Casimir bounds for Mn₁₅ as a polyhedron of 2 triangles, 6 quadrilaterals and 4 pentagons

Sites 1, 3, 8, 10, 12, 14 are Mn³⁺ (s = 2); sites 2, 4, 5, 6, 7, 9, 11, 13, 15 are Mn⁴⁺ (s = 3/2). H = Σ J Sᵢ·Sⱼ over 25 bonds (model values, cm⁻¹):
J = 40 on the path 7–8–…–15, 1–2, 1–4, 1–9, 2–3, 2–8, 3–4, 3–7, 9–14, 10–15, 12–15
J = −20 on 4–5, 4–11, 5–6, 5–11, 6–7, 6–13, 7–13
Bound E₀, the lowest of its 4.1×10⁹ energies, by splitting H into solvable pieces.

Bounds are rounded outwards (lower ones down, upper ones up). Gaps, the slack and its shares come from the printed numbers.

If H is a sum of pieces, E₀ is at least the sum of their lowest eigenvalues. S(A) sums the spins on the sites A, so S(A)² = Σ s(s+1) + 2Σ Sᵢ·Sⱼ. Two such spins of sizes a and b, coupled to c (written a ⊗ b → c), have S(A)·S(B) = [c(c+1) − a(a+1) − b(b+1)]/2. Images are under the 4 symmetries generated by (1 8)(4 7)(5 6)(10 14)(11 13) and (1 10)(2 15)(3 12)(4 11)(7 13)(8 14).

Minimizing each bond, E₀ ≥ −18×40×(3/2)×(2 + 1) − 7×20×(3/2)×(3/2) = −3555. That would need S₉·S(1,8,10,14) = −4×4.5 = −18, below its minimum −13.5.

A star is a site with some of its neighbours. A linear program shares the couplings among stars:
  40 S₉·S(1,8,10,14) ≥ −40×(3/2)×(8 + 1) = −540
  40 S₂·S(1,3,8) ≥ −40×(3/2)×(6 + 1) = −420; likewise S₁₅·S(10,12,14)
  40 S₄·S(1,3) ≥ −40×(3/2)×(4 + 1) = −300; likewise S₇·S(3,8), S₁₁·S(10,12) and S₁₃·S(12,14)
  −20 S₄·S₅ ≥ −20×(3/2)×(3/2) = −45; likewise S₅·S₁₁, S₆·S₇ and S₆·S₁₃
  −20 S₄·S₁₁ ≥ −20×(3/2)×(3/2) = −45; likewise S₇·S₁₃
  −20 S₅·S₆ ≥ −20×(3/2)×(3/2) = −45
So E₀ ≥ −540 − 2×420 − 4×300 − 4×45 − 2×45 − 45 = −2895. Triangles such as S(4,5,11)² gain nothing. Bicliques such as S(1,3)·S(2,4) gain nothing.

Any state's mean energy bounds E₀ from above. A collinear state with 2, 4, 5, 6, 7, 9, 11, 13, 15 down satisfies every bond and gives −18×120 − 7×45 = −2475. In a coupled state Sᵢ acts as gᵢS(A) (projection theorem), with g = 1 at first. Joining A to B adds the energy K times the product S(A)·S(B), where K = Σ J gᵢgⱼ over the bonds between them:
  Align S(1,8) to 4: g = 1/2.
  Align S(2,4,5,6,7) to 15/2: g = 1/5, inner bonds −3×20×2.25 = −135.
  Align S(10,12,14) to 6: g = 1/3.
  Align S(11,13,15) to 9/2: g = 1/3.
  S(2,4,5,6,7) with S₃, 15/2 ⊗ 2 → 11/2: product (35.75 − 63.75 − 6)/2 = −17, K = 3×40×(1/5) = 24, energy −408; g scales by (63.75 − 17)/35.75 = 17/13 and −4/13.
  S(2…7) with S₉, 11/2 ⊗ 3/2 → 7: product (56 − 35.75 − 3.75)/2 = 8.25, K = 0, energy 0; g scales by (35.75 + 8.25)/56 = 11/14 and 3/14.
  S(1,8) with S(2…7,9), 4 ⊗ 7 → 3: product (12 − 20 − 56)/2 = −32, K = 4×40×(187/910)×(1/2) + 2×40×(3/14)×(1/2) = 2276/91, energy −72832/91; g scales by (20 − 32)/12 = −1 and 2.
  S(1…9) with S(11,13,15), 3 ⊗ 9/2 → 15/2: product (63.75 − 12 − 24.75)/2 = 13.5, K = −4×20×(1/3)×(187/455) = −2992/273, energy −13464/91; g scales by (12 + 13.5)/63.75 = 2/5 and 3/5.
  S(1…9,11,13,15) with S(10,12,14), 15/2 ⊗ 6 → 3/2: product (3.75 − 63.75 − 42)/2 = −51, K = 2×40×(6/35)×(1/3) + 7×40×(1/5)×(1/3) = 488/21, energy −8296/7.
So E₀ ≤ −135 − 408 − 72832/91 − 13464/91 − 8296/7 < −2676.4, with S = 3/2.

method | certified E₀ | relative gap to −2778.6
25 bonds | ≥ −3555.0 | 28%
+ 95 stars | ≥ −2895.0 | 4.2%
+ 2 triangles | ≥ −2895.0 | 4.2%
+ 6 bicliques | ≥ −2895.0 | 4.2%
+ mixtures of S(A)², S(B)², S(A)·S(B) on pairs, ≤ 6 connected sites, stars or bicliques (0.7 s) | ≥ −2895.0 | 4.2%
SDP, ⟨O†O⟩ ≥ 0 for O linear in the spins (34 moments, <0.1 s) | ≥ −3940.3 | 42%
SDP, O quadratic (1509 moments, 3 s) | ≥ −2784.6 | 0.22%
collinear | ≤ −2475.0 | 11%
coupled | ≤ −2676.4 | 3.7%
matrix-product state (80 multiplets kept, S = 3/2, 3 s) | ≤ −2778.6 | 0

Uncertified ⟨Sᵢ·Sⱼ⟩, averaged over images, in the matrix-product state (coupled state in brackets): −3.45 (−3.34) on 1–2, −3.58 (−3.34) on 1–4, −3.27 (−3.17) on 1–9, −3.43 (−3.40) on 2–3, −3.52 (−3.40) on 3–4, 2.11 (2.05) on 4–5, 1.96 (1.85) on 4–11, 2.25 (2.25) on 5–6. The last split's slack, −2778.6 + 2895 = 116.4, divides among its pieces by how far their means in that state (from unrounded correlations) exceed their minima:
piece | mean | minimum | share with images
40 S₄·S(1,3) | −284.2 | −300 | 54%
40 S₉·S(1,8,10,14) | −523.4 | −540 | 14%
40 S₂·S(1,3,8) | −413.1 | −420 | 12%
−20 S₄·S₁₁ | −39.3 | −45 | 10%
−20 S₄·S₅ | −42.3 | −45 | 9%
−20 S₅·S₆ | −44.95 | −45 | <0.5%
Rounding makes the shares total 99%.